Casimir bounds for Cr₈Ni₂ as an elongated square bipyramid

Sites 1…8 are Cr³⁺ (s = 3/2); sites 9, 10 are Ni²⁺ (s = 1). H = Σ J Sᵢ·Sⱼ over 20 bonds (model values, cm⁻¹):
J = 16 on 2–9, 4–9, 5–10, 7–10
J = 12 on 1–2, 1–4, 1–5, 2–3, 2–6, 3–4, 3–7, 4–8, 5–6, 5–8, 6–7, 7–8
J = 8 on 1–9, 3–9, 6–10, 8–10
Bound E₀, the lowest of its 589,824 energies, by splitting H into solvable pieces.

Bounds, including those in the coupled state's steps, are rounded outwards (lower ones down, upper ones up). Gaps, the slack and its shares come from the printed numbers.

If H is a sum of pieces, E₀ is at least the sum of their lowest eigenvalues. S(A) sums the spins on the sites A, so S(A)² = Σ s(s+1) + 2Σ Sᵢ·Sⱼ. Two such spins of sizes a and b, coupled to c (written a ⊗ b → c), have S(A)·S(B) = [c(c+1) − a(a+1) − b(b+1)]/2. Images are under the 8 symmetries generated by (2 4)(6 8), (1 3)(5 7) and (1 6)(2 5)(3 8)(4 7)(9 10).

Minimizing each bond, E₀ ≥ −12×12×(3/2)×(3/2 + 1) − 4×8×1×(3/2 + 1) − 4×16×1×(3/2 + 1) = −780. That would need S₁·S(2,4,5,9) = −3×3.75 − 2.5 = −13.75, below its minimum −9.75.

A star is a site with some of its neighbours. A linear program shares the couplings among stars:
  2 S₁·S(2,4,5,9) ≥ −2×(3/2)×(11/2 + 1) = −19.5; likewise S₃·S(2,4,7,9), S₆·S(2,5,7,10) and S₈·S(4,5,7,10)
  10 S₂·S(1,3,6,9) ≥ −10×(3/2)×(11/2 + 1) = −97.5; likewise S₄·S(1,3,8,9), S₅·S(1,6,8,10) and S₇·S(3,6,8,10)
  6 S₉·S(1,2,3,4) ≥ −6×1×(6 + 1) = −42; likewise S₁₀·S(5,6,7,8)
Pairs in several pieces get their full J: 10 + 2 = 12 on 1–2, 1–5; 6 + 2 = 8 on 1–9; 10 + 6 = 16 on 2–9 (and pairs equivalent by symmetry). So E₀ ≥ −4×19.5 − 4×97.5 − 2×42 = −552. No weights do better: ⟨Sᵢ·Sⱼ⟩ = −2.875 on 1–2, 1–4, 2–3, 3–4, 5–6, 5–8, 6–7, 7–8; −2.25 on 1–5, 2–6, 3–7, 4–8; −1.75 on 1–9, 2–9, 3–9, 4–9, 5–10, 6–10, 7–10, 8–10 obeys all such inequalities at this energy. But it makes S(1,2,9)² = 9.5 + 2×(−2.875 − 2×1.75) = −3.25, below its minimum 0.

Adding triangles:
  8 S₂·S(1,3,6,9) ≥ −8×(3/2)×(11/2 + 1) = −78; likewise S₄·S(1,3,8,9), S₅·S(1,6,8,10) and S₇·S(3,6,8,10)
  2 S(1,2,9)² ≥ 0 [8 images]
  4 S₁·S₅ ≥ −4×(3/2)×(3/2 + 1) = −15; likewise S₂·S₆, S₃·S₇ and S₄·S₈
Pairs in several pieces get their full J: 8 + 4 = 12 on 1–2, 1–5; 2×4 = 8 on 1–9; 8 + 2×4 = 16 on 2–9 (and pairs equivalent by symmetry). Subtract the squares' s(s+1) terms, 32×3.75 + 16×2 = 152. So E₀ ≥ −4×78 − 4×15 − 152 = −524. Bicliques such as S(1,3)·S(2,4,9) gain nothing.

S(A)², S(B)² and S(A)·S(B) commute, so mixed pieces are solvable too, bonded or not:
  12 S₂·S(1,3,6,9) + 1.6 S(1,3,6,9)² is least at 3/2 ⊗ 11/2 → 4: 12×(−9.75) + 1.6×35.75 = −59.8 [4 images]
  −1.6 S₁·S(6,10) + 0.4 S(6,10)² is least at 3/2 ⊗ 5/2 → 4: −1.6×3.75 + 0.4×8.75 = −2.5 [8 images]
  4 S₉·S(2,4) ≥ −4×1×(3 + 1) = −16; likewise S₁₀·S(5,7)
  −6.4 S₁·S₃ ≥ −6.4×(3/2)×(3/2) = −14.4; likewise S₆·S₈
  −3.2 S₁·S₆ ≥ −3.2×(3/2)×(3/2) = −7.2; likewise S₁·S₈, S₃·S₆ and S₃·S₈
Pairs in several pieces get their full J: 2×3.2 − 6.4 = 0 on 1–3; 2×3.2 − 2×1.6 − 3.2 = 0 on 1–6; 2×3.2 + 2×0.8 = 8 on 1–9; 3.2 − 2×1.6 = 0 on 1–10; 12 + 4 = 16 on 2–9 (and pairs equivalent by symmetry). Subtract the squares' s(s+1) terms, 22.4×3.75 + 9.6×2 = 103.2. So E₀ ≥ −4×59.8 − 8×2.5 − 2×16 − 2×14.4 − 4×7.2 − 103.2 = −452.

Any state's mean energy bounds E₀ from above. A collinear state with 2, 4, 5, 7 down frustrates 1–9, 3–9, 6–10, 8–10 and gives −12×27 − 4×24 + 4×12 = −372. In a coupled state Sᵢ acts as gᵢS(A) (projection theorem), with g = 1 at first. Joining A to B adds the energy K times the product S(A)·S(B), where K = Σ J gᵢgⱼ over the bonds between them:
  Align S(2,4) to 3: g = 1/2.
  Align S(3,6,8,10) to 11/2: g = 2/11 for s = 1 and 3/11 for s = 3/2, inner bonds 2×8×1.5 = 24.
  S(3,6,8,10) with S₇, 11/2 ⊗ 3/2 → 4: product (20 − 35.75 − 3.75)/2 = −9.75, K = 3×12×(3/11) + 16×(2/11) = 140/11, energy −1365/11; g scales by (35.75 − 9.75)/20 = 13/10 and −3/10.
  S₁ with S(3,6,7,8,10), 3/2 ⊗ 4 → 11/2: product (35.75 − 3.75 − 20)/2 = 6, K = 0, energy 0; g scales by (3.75 + 6)/35.75 = 3/11 and 8/11.
  S(1,3,6,7,8,10) with S₅, 11/2 ⊗ 3/2 → 4: product (20 − 35.75 − 3.75)/2 = −9.75, K = 12×(3/11) + 2×12×(156/605) + 16×(104/605) = 7388/605, energy < −119.062; g scales by (35.75 − 9.75)/20 = 13/10 and −3/10.
  S(1,3,5,6,7,8,10) with S₉, 4 ⊗ 1 → 5: product (30 − 20 − 2)/2 = 4, K = 8×(39/110) + 8×(1014/3025) < 5.5181, energy < 22.073; g scales by (20 + 4)/30 = 4/5 and 1/5.
  S(1,3,5…10) with S(2,4), 5 ⊗ 3 → 2: product (6 − 30 − 12)/2 = −18, K = 2×12×(78/275)×(1/2) + 4×12×(4056/15125)×(1/2) + 2×16×(1/5)×(1/2) > 13.03960, energy < −234.712.
So E₀ ≤ 24 − 1365/11 − 119.062 + 22.073 − 234.712 < −431.79, with S = 2.

method | certified E₀ | relative gap to −442.20
20 bonds | ≥ −780.00 | 76%
+ 110 stars | ≥ −552.00 | 25%
+ 8 triangles | ≥ −524.00 | 18%
+ 18 bicliques | ≥ −524.00 | 18%
20 pieces as above | ≥ −452.00 | 2.2%
SDP, ⟨O†O⟩ ≥ 0 for O linear in the spins (12 moments, <0.1 s) | ≥ −627.64 | 42%
SDP, O quadratic (197 moments, 0.1 s) | ≥ −443.13 | 0.21%
collinear | ≤ −372.00 | 16%
coupled | ≤ −431.79 | 2.4%
matrix-product state (80 multiplets kept, S = 2, 1 s) | ≤ −442.20 | 0

Uncertified ⟨Sᵢ·Sⱼ⟩, averaged over images, in the matrix-product state (coupled state in brackets): −2.56 (−2.53) on 1–2, −2.57 (−2.54) on 1–5, 1.44 (1.44) on 1–9, −1.87 (−1.76) on 2–9. The last split's slack, −442.2 + 452 = 9.8, divides among its pieces by how far their means in that state (from unrounded correlations) exceed their minima:
piece | mean | minimum | share with images
12 S₂·S(1,3,6,9) + 1.6 S(1,3,6,9)² | −58.86 | −59.8 | 38%
−1.6 S₁·S(6,10) + 0.4 S(6,10)² | −2.23 | −2.5 | 22%
4 S₉·S(2,4) | −14.94 | −16 | 22%
−6.4 S₁·S₃ | −13.93 | −14.4 | 10%
−3.2 S₁·S₆ | −6.99 | −7.2 | 9%
Rounding makes the shares total 101%.